A wire with eight sharp bends

A hard-walled strip of width 1 has mitred corners. Its centre line comes from infinity, turns 120° left at A, runs 1.5, turns 60° right at B, runs 2, turns 75° left at C, runs 2, turns 120° right at D, runs 2, turns 105° left at E, runs 1.5, turns 45° right at F, runs 1.5, turns 60° left at G, runs 2, turns 45° right at H, and goes on for ever. Bound the eigenvalues λₙ of −∇² below the continuum's edge π².

Bounds are rounded outwards (lower ones down, upper ones up). Gaps and binding energies come from the printed numbers.

A 60° sector of radius 2 fits into the outer corner at A, out to the inner corner. The first zero of J₃ is below 6.381, so λ₁ ≤ (6.381/2)² ≤ 10.18, too high to show binding.

Let the two leads start 1/4 beyond the first and last inner corners. Cut each lead off. A hard wall at the cut raises the levels. A Robin wall with the coefficient κ = √(t − ε), where t is that lead's threshold, can only lower any level that lies below the energy ε. With ε at the edge, finite elements (Lehmann–Goerisch from below, Ritz from above) bracket the count:

lead kept, in widths | Robin levels ≥ | hard levels ≤ | count | time
0 | 7.448, 7.694, 9.020, 9.608, 9.924 | 7.695, 8.436, 9.028, 9.887 | 3 to 4 | 0.7 s
1/2 | 7.690, 7.746, 9.020, 9.650, 9.921 | 7.695, 7.978, 9.025, 9.829, 10.01 | 4 | 0.7 s
3/2 | 7.692, 7.844, 9.022, 9.689, 9.919 | 7.695, 7.864, 9.024, 9.768, 9.964 | 4 | 0.8 s

Putting ε at each level gives the lower bounds below, and trial tails that decay at the rate κ give the upper ones. Binding is the edge minus the upper bound.

n | κ | lower | upper | binding/edge | gap/binding
1 | 1.474 | 7.69317 | 7.69380 | 22.0% | 0.029%
2 | 1.418 | 7.8483 | 7.8560 | 20.4% | 0.38%
3 | 0.9198 | 9.02244 | 9.02328 | 8.58% | 0.099%
4 | 0.3847 | 9.72141 | 9.72148 | 1.50% | 0.047%

So exactly four levels lie below the edge. By the same method, a lone bend has its lowest level in [9.8208, 9.8210] at 45°, [9.7195, 9.7199] at 60°, [9.5159, 9.5166] at 75°, [8.6429, 8.6454] at 105° and [7.9131, 7.9186] at 120°. So by the upper bounds λ₁ binds 1.12 times as strongly as the sharpest bend alone. The table gives the trial probabilities (uncertified).

n | AB | BC | CD | DE | EF | FG | GH | both ends
1 | 0.3% | 1.2% | 38.4% | 51.0% | 8.6% | 0.3% | <0.1% | 0.2%
2 | 48.4% | 3.8% | 0.2% | 0.4% | 0.1% | <0.1% | <0.1% | 47.1%
3 | 0.1% | 4.1% | 17.6% | 25.4% | 42.5% | 8.5% | 1.6% | 0.2%
4 | 0.2% | 5.1% | 2.8% | 2.1% | 1.6% | 17.9% | 43.0% | 27.3%